Barta's bound for the XXZ model on a polyhedron of 8 quadrilaterals and 4 pentagons

For 16 spins 1/2, H = Σ (−SᵢˣSⱼˣ − SᵢʸSⱼʸ + 0.5 SᵢᶻSⱼᶻ) over 26 bonds: the path 1–2–…–16, 1–4, 1–9, 2–10, 3–12, 5–8, 5–12, 6–14, 7–15, 8–11, 11–16, 13–16. Bound the lowest energy E with total Sᶻ = 0, and the step from E to the lowest energy with Sᶻ = 1.

Bounds are rounded outwards (lower ones down, upper ones up) unless marked “about”, and the stars' minima are rounded down. Errors and the step's range come from the printed bounds.

Every exchange element is −1/2, though the graph has odd loops, so E ≥ min Hψ/ψ for any ψ > 0 on the 12,870 configurations with 8 spins down. If a counts antiparallel bonds, ψ = 1 has Hψ/ψ = 3.25 − 0.75a. As a is at most 22 and averages 26×2×8×8/(16×15) = 208/15, −13.25 ≤ E ≤ −7.150.

Take ψ = tᵃ with t = 1.17. Exchanging an antiparallel bond's spins adds −½t^(the change in a) to the diagonal energy. The worst configuration at each a:
a | configurations | down spins of the worst | Hψ/ψ
22 | 40 | {1,3,5,6,8,10,13,15} | −2.25 − ½(2 + 2t⁻¹ + 4t⁻² + 4t⁻³ + 10t⁻⁴) ≥ −9.483
21 | 16 | {2,4,5,7,9,11,12,14} | −2 − ½(2t + 2t⁻¹ + 6t⁻² + t⁻³ + 8t⁻⁴ + 2t⁻⁵) ≥ −9.120
20 | 140 | {2,4,6,7,9,11,12,13} | −1.75 − ½(t² + 4 + 4t⁻¹ + t⁻² + 3t⁻³ + 7t⁻⁴) ≥ −9.314
19 | 176 | {3,4,6,8,9,10,13,15} | −1.5 − ½(t² + 2t + 4 + 2t⁻¹ + 3t⁻² + 2t⁻³ + 5t⁻⁴) ≥ −9.264
18 | 544 | {2,4,7,8,9,11,13,14} | −1.25 − ½(t⁴ + t + 6 + 2t⁻¹ + 4t⁻² + t⁻³ + 3t⁻⁴) ≥ −9.201
17 | 720 | {1,3,7,8,10,11,12,14} | −1 − ½(t⁵ + 2t² + t + 3 + t⁻¹ + 7t⁻² + 2t⁻⁴) ≥ −9.068
16 | 1398 | {1,2,5,8,11,12,14,15} | −0.75 − ½(8t + 8) ≥ −9.430
15 | 1936 | {3,4,7,8,9,10,13,14} | −0.5 − ½(4t² + 4t + 7) ≥ −9.078
14 | 2144 | {1,3,7,8,9,12,13,14} | −0.25 − ½(2t⁴ + 4t² + 8) ≥ −8.862
13 | 2192 | {2,3,6,7,9,10,12,13} | −½(t⁴ + t³ + 5t² + 3t + 3) ≥ −8.416
12 | 1516 | {2,3,6,7,10,11,12,14} | 0.25 − ½(3t⁴ + 2t³ + 2t² + 2t + 3) ≥ −8.202
11 | 1040 | {2,3,5,6,10,11,12,14} | 0.5 − ½(3t⁴ + 2t³ + 4t² + t + 1) ≥ −7.736
10 | 624 | {1,4,5,6,8,9,13,14} | 0.75 − ½(6t⁴ + 2t² + 2t) ≥ −7.411
9 | 240 | {2…6,10,11,12} | 1 − ½(t⁵ + 2t⁴ + t³ + 5t²) ≥ −6.194
8 | 120 | {3…8,11,12} | 1.25 − ½(2t⁵ + 4t⁴ + 2t³) ≥ −6.292
7 | 16 | {1…6,9,10} | 1.5 − ½(t⁵ + 2t³ + 4t²) ≥ −3.936
6 | 8 | {1…5,8,9,10} | 1.75 − ½(4t³ + 2t²) ≥ −2.823
So E ≥ −9.483. Raising t worsens the row a = 16, and lowering it a = 22. Numerically, those values of a hold 16% and 8.8% of the true state's weight.

For comparison, a star of d bonds with Sᶻ = m has its lowest level at −Δ/4 − ½√((d+1)²/4 + (Δ² − 1)m²) if |m| ≤ (d − 1)/2, where Δ = 0.5 is the zz coupling. Its polarized states, at Δd/4, lie higher. H is half the sum of the stars of 3 and 4 bonds around every site, with the minima −0.125 − 4/4 and −0.125 − ½√(2.5² − 0.75×0.5²), so E ≥ ½(−12×1.125 − 4×1.357) = −9.464.

The eigenvector certifies −8.39185 ≤ E ≤ −8.39184. Barta's and Rayleigh's bounds, each optimized, with parameters counted after symmetry and errors relative to that upper end:
  tᵃ (1 parameter): −9.441 (13%) and −8.213 (2.1%)
  a factor per bond (5 parameters): −9.228 (10%) and −8.236 (1.9%)
  + pairs at distance 2 (12 parameters, 0.2 s): −8.839 (5.3%) and −8.346 (0.55%)
  + all pairs (17 parameters, 0.2 s): −8.741 (4.2%) and −8.367 (0.30%)
Rayleigh's best t is about 1.256, and at its unrounded value Barta's bound is about −9.9.

With 7 spins down, such functions give [−8.519, −8.135]. So by them alone the step lies between −8.519 + 8.367 = −0.152 and −8.135 + 8.741 = 0.606, which doesn't even show its sign. That sector's eigenvector certifies [−8.15262, −8.15261], and the two eigenvectors narrow the difference to [0.23922, 0.23924].